From density inequalities to an energy bound: Ra²³⁺

The radium ion Ra²³⁺ has 65 electrons and a fixed nucleus, with H = Σᵢ(−½∇ᵢ² − 88/rᵢ) + W (continuum, nonrelativistic, atomic units), where W sums 1/rᵢⱼ over 2080 pairs. A state with density ρ has kinetic energy T ≥ K∫ρ^(5/3) with K = 2.235 (Lieb–Thirring, with Frank, Hundertmark, Jex and Nam's constant), and ⟨W⟩ ≥ D(ρ) − C∫ρ^(4/3) with C = 1.68 (Lieb–Oxford), where D is the Hartree energy. Use them to bound Ra²³⁺'s lowest energy E.

Bounds are rounded outwards (lower ones down, upper ones up). Gaps and percentages come from the printed numbers.

The Hartree–Fock determinant [Kr] 4d¹⁰ 4f¹⁴ 5s² 5p³ ⁴S° gives E ≤ −22891. It has T = 22892 against K∫ρ^(5/3) = 17015, and a repulsion 382 below its Hartree energy against the allowance C∫ρ^(4/3) = 834 (ρ spherically averaged). So Lieb–Thirring gives away 5877, or 26% of T, and Lieb–Oxford 452.

Without W, Lieb–Thirring gives E ≥ −1.471 × 88² × 65^(1/3) ≥ −45802, where the exact shells give −88²(2/2 + 8/8 + 18/18 + 32/32 + 5/50) ≥ −31751. To keep W, use D(ρ) ≥ ∫Vρ − D(σ), which drops D(ρ − σ) ≥ 0. Here σ is a sum of Gaussians of charges q and radii a, with the potential V = Σq erf(r/a)/r. Then E ≥ 65μ − D(σ) + ∫min[Kρ^(5/3) − Cρ^(4/3) − (88/r − V + μ)ρ], minimized over ρ at each point. With (q, a) = (1.1, 0.0067), (6.4, 0.032), (20.8, 0.1), (36.6, 0.29) and μ = −31, E ≥ −34887. That is still 3136 below the bare shells.

Instead, apply Lieb–Thirring only to a share ε of T, just to tame the concave term, and keep the rest exact. As f(ρ) = εKρ^(5/3) − Cρ^(4/3) ≥ −C²ρ/(4εK), that costs about εT + 65C²/(4εK) = 22892ε + 20.5/ε, which suggests ε ≈ 0.030. The full bound is best at ε = 0.029, which leaves 65 electrons in h = −0.4855∇² − 88/r + V − C²/(0.116K), a shift of about 10.9. Then (q, a) = (1.2, 0.0097), (4.8, 0.038), (14.7, 0.1), (34.7, 0.29), (9.5, 0.55) gives D(σ) ≤ 7670.85 (the unrounded sum of self-energies near 59.2, 242, 862, 1656, 65.5 and cross terms near 166, 198, 162, 23.4, 744, 643, 93.3, 1876, 282, 598) and, per electron, the lower bounds 1s² −3467.99, 2s² −615.83, 2p⁶ −595.08, 3s² −173.41, 3p⁶ −163.49, 3d¹⁰ −144.92, 4s² −63.30, 4p⁶ −58.87, 4d¹⁰ −50.65, 4f¹⁴ −39.51, 5s² −34.75, 5p³ −32.96, so E ≥ −16222.92 − 7670.85 ≥ −23894.

A better line under f is a tangent to its convex envelope g, taken at the local value of σ: f(ρ) ≥ g(σ) + g′(σ)(ρ − σ). For ε = 0.042, g = f above ρ = (C/(2εK))³ = 717, where the determinant has about 18 electrons. Now h = −0.479∇² − 88/r + V + g′(σ), with (q, a) = (0.18, 0.0052), (1.2, 0.012), (5.5, 0.041), (15.6, 0.11), (35.1, 0.3), (7.5, 0.6). The tables give its terms at a few radii (adding V's parts as rounded), and then its filled levels beside the unscreened ones.

r | σ | V | g′(σ)
0.01 | 83800 | 18 + 91 + 148 + 160 + 132 + 14 = 563 | 202
0.03 | 10800 | 6 + 40 + 128 + 156 + 132 + 14 = 476 | 26.9
0.1 | 1170 | 2 + 12 + 55 + 125 + 127 + 14 = 335 | −6.23
0.3 | 92 | 0.6 + 4.0 + 18.3 + 52.0 + 98.6 + 13.0 = 186.5 | −7.52
1 | 0.391 | 0.2 + 1.2 + 5.5 + 15.6 + 35.1 + 7.4 = 65.0 | −7.52

subshell | electrons | −88²/(1.916n²) | determinant's orbital energy | level ≥
1s | 2 | −4042 | −3409 | −3354.40
2s | 2 | −1010 | −608 | −601.19
2p | 6 | −1010 | −587 | −582.72
3s | 2 | −449 | −168 | −167.97
3p | 6 | −449 | −158 | −158.94
3d | 10 | −449 | −139 | −142.02
4s | 2 | −253 | −56.6 | −59.60
4p | 6 | −253 | −51.9 | −55.41
4d | 10 | −253 | −43.4 | −47.53
4f | 14 | −253 | −31.7 | −36.43
5s | 2 | −162 | −25.1 | −31.31
5p | 3 | −162 | −23.4 | −29.59

With D(σ) ≤ 7758.63 (the unrounded sum of self-energies near 2.49, 47.9, 294, 883, 1638, 37.4 and cross terms near 18.6, 27.0, 28.8, 23.8, 2.54, 174, 191, 158, 16.9, 825, 719, 77.4, 1934, 216, 443) and ∫[σg′(σ) − g(σ)] ≤ 251.73, E ≥ −15705.65 − 7758.63 − 251.73 ≥ −23717. Other shares, with σ refitted, give:

ε | constant shift: E ≥ | tangent: E ≥ | gain
0.01 | −24793 | −24789 | 4
0.02 | −23999 | −23948 | 51
0.08 | −24728 | −23864 | 864
0.2 | −28245 | −24636 | 3609

Evaluating each step in the determinant splits the gap (uncertified):

step | constant, ε = 0.029 | tangent, ε = 0.042
Lieb–Oxford | 452 | 452
Lieb–Thirring on εT | 170 | 247
replacing f by a line | 367 | 116
D(ρ − σ) | 1 | 1
the rest (orbital relaxation, mesh and rounding) | 13 | 10

The pointwise, constant and tangent bounds miss the determinant by 52%, 4.4% and 3.6% of its energy. In the last, Lieb–Oxford causes 55% of the gap. The bound −23717 closes 91% of the bare shells' gap. Onsager's smearing, which needs no share of T, gives the best bound, E ≥ −23258. The pointwise, constant and tangent bounds took 0.5, 1 and 7 seconds, but the constant one started from the σ of Onsager's bound, which took 7.